Enclosing the natural occupation numbers of carbonyl sulfide

Carbonyl sulfide, OCS, is linear, in the order O–C–S along z. It has O–C = 1.16 Å and C–S = 1.57 Å. Ĥ is the Coulomb Hamiltonian of 16 electrons (14 more are frozen) in 11 orbitals: 6σ² 7σ² 8σ² 2π⁴ 9σ² 3π⁴ of Hartree–Fock (RHF) in cc-pVDZ, and the lowest 3 of the 4 virtual combinations closest to the STO-3G space. Its rounded integrals define a finite-basis problem, not the continuum one. Energies are in mEh, with totals counted from E(RHF) = −510.290 Eh. The Fock levels are 6σ −1510 (66% on O), 7σ −1090 (56% on S), 8σ −780 (82% on O), 2π −657 (60% on O), 9σ −632 (73% on S), 3π −417 (78% on S), 4π 207 (60% on C) and 10σ 384 (51% on S). Percentages are uncertified weights of orbitals on atoms and, below, of vectors in excitations i → a of the RHF determinant (only the largest are listed).

ψ is the lowest of 2377 ¹A₁ states (in C₂v), and n₁ ≥ … ≥ n₁₁ are the eigenvalues of its spin-summed one-electron density matrix. Given sharp floors L under its energy and β under the next level, bound them from the energies E and occupations of trial states φ: configuration interaction truncated by excitation rank. Bounds are rounded outwards. Widths are taken from the printed bounds; other table entries, intermediate steps and diagnostics use unrounded values.

As an exception, sums of occupations come from their rounded bounds. The margin (±) from Weyl's inequality is rounded up.

The second ¹A₁ level (86% 3π → 4π), rounded down, is β = 172. A verified Cholesky factorization of Ĥ − β plus a rank-one term proves that only ψ lies below it (this step needs the whole matrix, and is not timed below). A converged Temple bound gives L ≈ −110.4372. By Eckart, the angle between φ and ψ has sin²θ ≤ (E − L)/(β − L). Half of any orbital's occupation is a probability, sin²α, and no measurement separates two states by more than their angle, so α moves by at most θ. By min–max this holds for each n_k.

CISDT lies 3.4597 above L, so θ ≤ arcsin √(3.4597/282.437) ≈ 0.1110. Its n₉ = 0.0613 has α = 0.1760, so ψ's lies between 2 sin²(0.1760 − θ) and 2 sin²(0.1760 + θ), in [0.008, 0.161]. Its n₈ = 1.9633 has α = 1.4349, so ψ's lies between 2 sin²(1.4349 − θ) and 2 sin²(1.4349 + θ), in [1.880, 1.999]. Weyl's inequality with the trace distance gives only n₉ = 0.0613 ± 0.222, which does not even prove it positive. The last column divides by the uncertified true n₉ = 0.0667.
φ | dimension | ms to find φ | E − L | θ ≤ | true θ (uncertified) | n₈ of φ | of ψ | n₉ of φ | of ψ | width/n₉
RHF | 1 | <0.1 | 110 | 0.676 | 0.29 | 2 | [1.217, 2] | 0 | [0, 0.783] | 12
CISD | 97 | 1 | 11.9 | 0.207 | 0.083 | 1.9729 | [1.798, 2] | 0.0462 | [0, 0.247] | 3.7
CISDT | 449 | 19 | 3.46 | 0.111 | 0.038 | 1.9633 | [1.880, 1.999] | 0.0613 | [0.008, 0.161] | 2.3
CISDTQ | 1281 | 490 | 0.319 | 0.0336 | 0.010 | 1.9612 | [1.940, 1.978] | 0.0659 | [0.044, 0.093] | 0.73
CISDTQ5 | 2049 | 2600 | 0.0232 | 0.00907 | 0.0025 | 1.9608 | [1.955, 1.966] | 0.0666 | [0.060, 0.074] | 0.21

With CISDTQ5's θ ≤ 0.00907:
occupation | φ's natural orbital | in φ | α | in ψ
n₁ | 77% 6σ | 1.9993 | 1.5515 | [1.9983, 1.9998]
n₂ | 69% 7σ | 1.9983 | 1.5412 | [1.9970, 1.9992]
n₃ | 69% 8σ | 1.9924 | 1.5090 | [1.9899, 1.9945]
n₄ | 64% 9σ | 1.9776 | 1.4647 | [1.9735, 1.9813]
n₅, n₆ | 59% 3π | 1.9742 | 1.4570 | [1.9699, 1.9782]
n₇, n₈ | 59% 2π | 1.9608 | 1.4304 | [1.955, 1.966]
n₉, n₁₀ | 100% 4π | 0.0666 | 0.1835 | [0.060, 0.074]
n₁₁ | 100% 10σ | 0.0292 | 0.1212 | [0.0250, 0.0338]

The weak occupations, from n₉ on, add up to [0.145, 0.182], while 16 less the others gives [0.136, 0.192]. Between 0.02 and 1.98, a common rule for choosing active orbitals, lie n₅ to n₁₁, and n₄ remains undecided. Lowering L by 0.1 would widen n₉ to [0.052, 0.083], by 1 to [0.030, 0.117] and by 10 to [0, 0.262].

Varying O–C, with new orbitals, CISDTQ5 gives:
O–C | E − L | β − L | θ ≤ | n₈ of φ | of ψ | n₉ of φ | of ψ
1.00 Å | 0.0119 | 347 | 0.00586 | 1.9704 (2π) | [1.9674, 1.9732] | 0.0483 (4π) | [0.0447, 0.0520]
1.16 Å | 0.0232 | 282 | 0.00907 | 1.9608 (2π) | [1.955, 1.966] | 0.0666 (4π) | [0.060, 0.074]
1.40 Å | 0.0607 | 218 | 0.0167 | 1.9525 (3π) | [1.941, 1.963] | 0.0888 (4π) | [0.075, 0.104]
1.60 Å | 0.0814 | 179 | 0.0214 | 1.9432 (9σ) | [1.928, 1.957] | 0.0978 (4π) | [0.080, 0.117]
1.90 Å | 0.0613 | 126 | 0.0221 | 1.9054 (9σ) | [1.885, 1.924] | 0.1113 (10σ) | [0.091, 0.133]

So n₉ rises at each step up to 1.40 Å.